A static Holstein distortion of the Kondo lattice model on the cross-linked ladder at n = 3/4

Spin-½ electrons move on an infinite one-dimensional lattice with sites A, B, C and D in each cell. Each site i also has a localized spin ½, labelled i′. Each cell's bonds, with the far end's cell offset in brackets, are of three types:
  α (legs): A–C, B–D, C–A(1), D–B(1), with t = 1
  β (rungs): A–B, C–D, with t = 1
  γ (diagonals): A–D, B–C, C–B(1), D–A(1), with t = −0.2
Each site has five bonds.

  H = −Σ_bonds t T_ij + Σ_sites J_K S_i·S_i′,

with T_ij = Σ_σ (c†_iσ c_jσ + h.c.), n_i = n_i↑ + n_i↓ and S_i the spin at i. Here J_K = 4. There are n = 3/4 electrons per site, or 3 per cell, and e is the ground-state energy per site. A static distortion adds u n_i to H on A and B, and subtracts it on C and D, at an elastic cost Ku² per site, with |u| ≤ 4. For which K does the minimum of Φ = e(u) + Ku² provably lie at u ≠ 0, and where?

Bounds on e, Φ and |u| are rounded outwards (lower ones down, upper ones up), and the limits on K down. Gaps come from the printed numbers.

Lower bounds come from Anderson's argument. In a symmetry-averaged state equivalent terms have equal means, so one cell of H − μ Σ n_i has the same mean as any cluster operator h with the same total coefficient for each type of term. That mean is at least the lowest level of h over all particle numbers, or the sum of these if several clusters share h. All sites are equivalent. At u ≠ 0 only the symmetries that keep the distortion count, so some types split. The coefficients are optimized on the sites A0 B0 C0 (I) and A0 C0 D0 (II), and then on A0 B0 C0 D0 A1, there with T_ij and S_i·S_j allowed on further pairs, in 4 s a point. Sites are named by position, so B1 is site B of cell 1. Upper bounds are from matrix-product states of bond dimension up to 56. The gap between the two is given relative to the energy 0.503 that the undistorted trial state gains over uncorrelated sites, filled at random so as to minimize just the on-site terms. At u = 0 these have energy −2.250.

At u = 0, with sites numbered from 1 as listed, the coefficients on three sites, at μ = −2.06, round to
  h on I = −2.23 T_13 − 1.12 T_12 + 0.45 T_23 + 4.44 S_1·S_1′ + 1.32 S_2·S_2′ + 3.17 S_3·S_3′ + 2.23 n_1 + 0.58 n_2 + 1.8 n_3.
  h on II = −1.77 T_12 − 0.88 T_23 + 0.35 T_13 + 2.51 S_1·S_1′ + 3.52 S_2·S_2′ + 1.04 S_3·S_3′ + 1.42 n_1 + 1.76 n_2 + 0.45 n_3.
With 0, 1, 2, … electrons the lowest levels are about 0.00, −2.71, −3.473, −3.471, −1.89, 2.25, 9.22 on I; 0.00, −2.15, −2.760, −2.766, −1.53, 1.74, 7.26 on II. The proved minima give e ≥ [−3.4726 − 2.7661 − 2.06 × 3]/4 ≥ −3.105. A separate certificate, not shown, has less rounded coefficients, and its own minima over all particle numbers give −3.104.

At u = 2, the coefficients on three sites, at μ = −2.07, round to
  h on I = −1.32 T_13 − T_12 + 0.65 T_23 + 2.25 S_1·S_1′ + 1.29 S_2·S_2′ + 1.71 S_3·S_3′ + 2.76 n_1 + 1.6 n_2 + 0.19 n_3.
  h on II = −2.68 T_12 − T_23 + 0.15 T_13 + 4.46 S_1·S_1′ + 6.18 S_2·S_2′ + 0.11 S_3·S_3′ + 3.78 n_1 − 0.15 n_2 + 0.1 n_3.
The levels are about 0.00, −1.577, −1.573, −1.04, 0.71, 3.88, 9.10 on I; 0.00, −5.75, −5.828, −5.823, −5.58, −0.80, 7.46 on II. The proved minima give e ≥ [−1.5771 − 5.8282 − 2.07 × 3]/4 ≥ −3.404. A separate certificate with less rounded coefficients gives −3.402.

The table's other lower bounds, including all those on 5 sites, come from separate certificates that are not shown. Unless stated otherwise, what follows uses the better lower bound in each row.
u | lower bound, 3 sites | lower bound, 5 sites | upper bound | gap
0 | −3.104 | −2.873 | −2.753 | 24%
0.25 | −3.110 | −2.883 | – | –
0.5 | −3.127 | −2.900 | −2.800 | 20%
1 | −3.189 | −2.966 | −2.891 | 15%
1.5 | −3.282 | −3.066 | −3.002 | 13%
2 | −3.402 | −3.190 | −3.129 | 12%
2.5 | −3.553 | −3.354 | −3.279 | 15%
3 | −3.748 | −3.578 | −3.475 | 20%
4 | −4.300 | −4.179 | – | –

The lattice distorts if some trial state has Φ below the lower bound at u = 0:
  u = 0.5: −2.800 is too high
  u = 1: (−2.873 + 2.891)/1² proves it for K < 0.018
  u = 1.5: (−2.873 + 3.002)/1.5² proves it for K < 0.057
  u = 2: (−2.873 + 3.129)/2² proves it for K < 0.064
  u = 2.5: (−2.873 + 3.279)/2.5² proves it for K < 0.064
  u = 3: (−2.873 + 3.475)/3² proves it for K < 0.066
So u ≠ 0 for every K < 0.066. The bound from three sites would reach K < 0.041. If the trial energy at u = 0 were exact, the limit would be 0.188.

A symmetry reverses u, and e is concave in u since H is linear in it. So between grid points e lies above the chords of the lower bounds. At K = 0.054 the best trial state has Φ ≤ −3.475 + 0.054 × 3² ≤ −2.989.
range of u | slope of the chord | Φ is at least | verdict
0 to 0.25 | −0.04 | −2.880 | excluded
0.25 to 0.5 | −0.068 | −2.887 | excluded
0.5 to 1 | −0.132 | −2.912 | excluded
1 to 1.5 | −0.2 | −2.945 | excluded
1.5 to 2 | −0.248 | −2.974 | excluded
2 to 2.5 | −0.328 | −3.017 | possible
2.5 to 3 | −0.448 | −3.092 | possible
3 to 4 | −0.601 | −3.315 | possible
Solving for the crossings, and rounding outwards, leaves 2.14 ≤ |u| ≤ 4.

At K = 0.037, u = 3 gives Φ ≤ −3.142, which leaves 2.57 ≤ |u| ≤ 4. At K = 0.1, u = 1 gives Φ ≤ −2.791, which leaves |u| ≤ 2. At K = 0.3, u = 0 gives Φ ≤ −2.753, which leaves |u| ≤ 0.79.